Two qubits with XX coupling, and two modes with transverse and bond coupling

With Pauli matrices X, Y, Z and untruncated oscillators a and b, in units of a's quantum,
H = 1.5(Z₁ + Z₂) + X₁X₂ + a†a + b†b + 0.3(X₁ + X₂)(a + a†) + 0.5X₁X₂(b + b†).
Bound the ground energy E from below, by sums of squares and by constraints on the ground state's moments.

Bounds are rounded outwards (lower ones down, upper ones up). Gaps and percentages come from the printed numbers, unless stated otherwise.

H is real and commutes with Z₁Z₂(−1)^(a†a) and the relabelling (2 → 1, 1 → 2). A Ritz state with up to 6 quanta gives E ≤ −3.24439228, which is S ≈ 0.0821 below the uncoupled level at −3.1623. Dropping the squares A†A with A = 0.3(X₁ + X₂) + a and A†A with A = 0.5X₁X₂ + b leaves −0.43 + 1.5(Z₁ + Z₂) + 0.82X₁X₂, so E ≥ −3.5401, a gap of 3.6 S.

Any other squares A†A may be dropped too, if what remains acts on the qubits alone. Letting A combine a, a†, b, b† and qubit operators of the same symmetry gives −3.2486, closing 99% of that gap. Further terms in A, the best pair first, with the runners-up in brackets:
Y₁Y₂a and Y₁Y₂a†: −3.2476, 99% closed (in their place, the pair with Y₁Y₂b would reach about −3.2482 and that with X₁X₂a −3.2482).
(X₁Z₂a + Z₁X₂a) and (X₁Z₂a† + Z₁X₂a†): −3.2459, 99% closed (in their place, the pair with (i(Y₁a + Y₂a)) would reach about −3.2468 and that with Y₁Y₂b −3.2471).

Pruned and rounded, such a certificate is H = R + Σ Qᵢⱼvᵢ†vⱼ, with Q positive semidefinite and given by its lower triangle:
v = (X₁ + X₂, i(Y₁ + Y₂), X₁Z₂ + Z₁X₂, a, a†),
Q = [0.148; −0.176, 0.316; −0.087, 0.197, 0.135; 0.26, −0.081, 0.052, 0.978; 0.04, −0.081, −0.052, 0, 0.022].
v = (Z₁ + Z₂, X₁X₂, i(X₁Y₂ + Y₁X₂), Y₁Y₂, b, b†),
Q = [0.036; −0.095, 0.512; 0.102, −0.38, 0.343; 0.095, −0.261, 0.281, 0.262; 0.032, 0.399, −0.099, 0.087, 0.969; −0.032, 0.101, −0.099, −0.087, 0, 0.031].
Expanding reproduces H's terms with oscillators, here up to adjoints and relabelling:
X₁a: 0.26 + 0.04 = 0.3
X₁X₂b: 0.399 + 0.101 = 0.5
a†a: 0.978 + 0.022 = 1
b†b: 0.969 + 0.031 = 1
iY₁a: 0.081 − 0.081 = 0
Z₁b: 0.032 − 0.032 = 0
X₁Z₂a: 0.052 − 0.052 = 0
iX₁Y₂b: 0.099 − 0.099 = 0
Y₁Y₂b: 0.087 − 0.087 = 0
What remains is R = −2.783 − 0.492(X₁X₂ + Z₁Z₂) − 0.494Y₁Y₂, whose lowest eigenvalue gives E ≥ −3.277. This short version closes 89% of the first gap.

Allowing every A that is linear in the oscillators is the same as minimizing ⟨H⟩ over moments of degree 2 with all ⟨A†A⟩ ≥ 0, and gives −3.244412. An eigenstate also has ⟨[H, O]⟩ = 0, which that optimum violates. Of the most violated cases, these four gain most, with shares from unrounded bounds:
[H, X₁ab] = −0.3b − 0.5X₂a − 0.3X₁X₂b − 2X₁ab + 3iY₁ab has the mean −7.4e-4. Imposed alone, it closes 1.3% of what is left.
[H, X₁X₂a²] = −0.6(X₁a + X₂a) − 2X₁X₂a² + 3i(X₁Y₂a² + Y₁X₂a²) has the mean −0.0019. Imposed alone, it closes 1.1% of what is left.
[H, X₁X₂b²] = −b − 2X₁X₂b² + 3i(X₁Y₂b² + Y₁X₂b²) has the mean −0.0016. Imposed alone, it closes under 1% of what is left.
[H, Z₁b] = −0.5iY₁X₂ − Z₁b − 2iY₁X₂b − 0.6i(Y₁ab + Y₁a†b) − i(Y₁X₂b² + Y₁X₂b†b) has the mean 3.7e-4. Imposed alone, it closes under 1% of what is left.
A ground state has ⟨O†[H, O]⟩ ≥ 0 as well, since O cannot lower its energy. The cases that limit the fourth moments are
O = a²: ⟨0.6(X₁a†²a + X₂a†²a) + 2a†²a²⟩ ≤ 0.
O = ab: ⟨0.3(X₁a†b†b + X₂a†b†b) + 0.5X₁X₂a†b†a + 2a†b†ab⟩ ≤ 0.
O = b²: ⟨X₁X₂b†²b + 2b†²b²⟩ ≤ 0.

In the table O runs over the products whose commutator fits the degree, and ⟨Oᵢ†[H, Oⱼ]⟩ is a positive matrix. A row keeps the bound from a subset of its constraints if that came out higher.
constraints | moments | lower bound | gap/S | time
degree 2: squares | 44 | −3.244412 | 2.4e-4 | 10 ms
and [H, O] | 44 | −3.2443995 | 8.8e-5 | 10 ms
and O†[H, O] | 44 | −3.2443995* | 8.8e-5 | 40 ms
degree 4: squares alone | 189 | −3.244412 | 2.4e-4 | 90 ms
and O†[H, O] for O = a², ab, b² | 189 | −3.24439253 | 3.0e-6 | 90 ms
and [H, O] | 189 | −3.24439243 | 1.8e-6 | 0.1 s
and O†[H, O] | 189 | −3.24439232* | 4.9e-7 | 0.3 s
*Proved, but the solver was too inaccurate to tell whether these constraints give more.
Squares of degree 4 alone gain nothing, as their quartic terms cannot cancel. The solver's residuals are bounded with the ground state's ‖aᵏψ‖ ≤ 0.6ᵏ and ‖bᵏψ‖ ≤ 0.5ᵏ, which follow from taking those powers for O. Maximizing ⟨H⟩ under the last row's constraints gives E ≤ −3.2443922 with no trial state.

With ⟨H⟩ held below the Ritz bound, the sixth row encloses these moments of the equal mixture of ground states:
moment | first row's optimum (uncertified) | proved
⟨Z₁⟩ | −0.925 | [−0.9255, −0.9254]
⟨X₁X₂⟩ | −0.338 | [−0.3378, −0.3377]
⟨X₁a⟩ | −0.040 | [−0.0400, −0.0399]
⟨X₁X₂b⟩ | −0.122 | [−0.1217, −0.1216]
⟨a²⟩ | 0.024 | [0.0239, 0.0240]
⟨a†a⟩ | 0.005 | [0.0052, 0.0053]
⟨b†b⟩ | 0.034 | [0.0340, 0.0341]